How densely can fermions fill a Landau level with some angular momenta forbidden?

Fermions with three flavours occupy one Landau level of the infinite plane, with magnetic length 1, and m is a pair's relative angular momentum. We bound the greatest filling ν, in particles per flux quantum, at which (a) no pair has m = 0 or 1; (b) no pair has m = 0, 1 or 4; (c) no pair has m = 0, 1, 3 or 4.

Ceilings on ν are rounded up, and ratios come from the printed numbers.

The guiding centres Rⱼ have a structure factor s = ⟨|Σⱼ exp(ik·Rⱼ)|²⟩/N ≥ 0, averaged over angles and without the mean density's peak. Write x = k² and [f] = ∫s f exp(−x/2) dx. A particle has on average aₘ = 2ν − 2(−1)ᵐ + [Lₘ] ≥ 0 partners of relative angular momentum m, with Laguerre's Lₘ(x). Swapping a pair's flavours gives −(−1)ᵐ, so the SU(3) generators' structure factor, also nonnegative, has moments [Lₘ]′ = 16/3 − (4/3)aₘ for even m and −16/3 + (2/3)aₘ for odd m. A nonnegative function has a nonnegative moment, and adding amplitudes until only ν is left caps ν. Interval arithmetic proves each inequality for all x ≥ 0.

(a) a₀ = a₁ = 0. Halperin's state, with powers 3 (like) and 2 (unlike), reaches ν = 3/7.
W = 0.86L₀ + 0.15L₁ − 0.02L₃ = 0.99 − 0.09x − 0.06x²/2 + 0.02x³/6 ≥ 0

x | 0.5 | 1 | 2.3 | 4 | 7.4 | 10 | 15
W | 0.938 | 0.873 | 0.665 | 0.363 | 0.032 | 0.423 | 4.140

So 0 ≤ [W] + 0.02a₃ = 1.46 − 1.98ν, and ν ≤ 0.7374.

(b) a₀ = a₁ = a₄ = 0. Laughlin's Π(zᵢ − zⱼ)³, in one flavour, reaches ν = 1/3.
W = 0.86L₀ + 0.15L₁ − 0.02L₃ = 0.99 − 0.09x − 0.06x²/2 + 0.02x³/6 ≥ 0

x | 0.5 | 1 | 1.9 | 4 | 7.4 | 8.7 | 15.4
W | 0.938 | 0.873 | 0.734 | 0.363 | 0.032 | 0.131 | 4.663

So 0 ≤ [W] + 0.02a₃ = 1.46 − 1.98ν, and ν ≤ 0.7374.

(c) a₀ = a₁ = a₃ = a₄ = 0. Laughlin's Π(zᵢ − zⱼ)⁵, in one flavour, reaches ν = 1/5.
W = 0.86L₀ + 0.15L₁ − 0.02L₃ = 0.99 − 0.09x − 0.06x²/2 + 0.02x³/6 ≥ 0

x | 0.5 | 1 | 1.9 | 4 | 7.4 | 8.7 | 15.4
W | 0.938 | 0.873 | 0.734 | 0.363 | 0.032 | 0.131 | 4.663

So 0 ≤ [W] = 1.46 − 1.98ν, and ν ≤ 0.7374.

Optimized ceilings on ν follow, first from the pair constraints up to a given m, and last with one group of them left out.

Constraints | (a) | (b) | (c) | Time
m ≤ 1 | 1.0001 | – | – | <0.01 s
m ≤ 3 | 0.7288 | – | – | 0.03 s
m ≤ 4 | – | 0.7288 | 0.7288 | 0.04 s
m ≤ 5 | 0.6961 | 0.6961 | 0.6961 | 0.04 s
m ≤ 7 | 0.6948 | 0.6948 | 0.6948 | 0.06 s
m ≤ 11 | 0.6819 | 0.6819 | 0.6735 | 0.09 s
m ≤ 15 | 0.6766 | 0.6766 | 0.6659 | 0.2 s
m ≤ 19 | 0.6757 | 0.6757 | 0.6646 | 0.2 s
m ≤ 18 without aₘ ≥ 0 | 0.7071 | 0.6910 | 0.6910 | –
m ≤ 19 without the flavour channel | 0.6922 | 0.6922 | 0.6922 | –

So the greatest filling lies (a) between 3/7 and 0.6757, a ratio of 1.58; (b) between 1/3 and 0.6757, a ratio of 2.03; (c) between 1/5 and 0.6646, a ratio of 3.32. With pair constraints alone, the relaxations' optima begin with these uncertified amplitudes, where 0 means under 0.0005:

m | 0 | 1 | 2 | 3 | 4 | 5 | 6 | 7 | 8 | 9
(a) aₘ | 0 | 0 | 4.96 | 0.64 | 0 | 0 | 0 | 5.83 | 0 | 2.86
(b) aₘ | 0 | 0 | 4.96 | 0.64 | 0 | 0 | 0 | 5.83 | 0 | 2.86
(c) aₘ | 0 | 0 | 4.91 | 0 | 0 | 2.57 | 0 | 1.26 | 0 | 5.58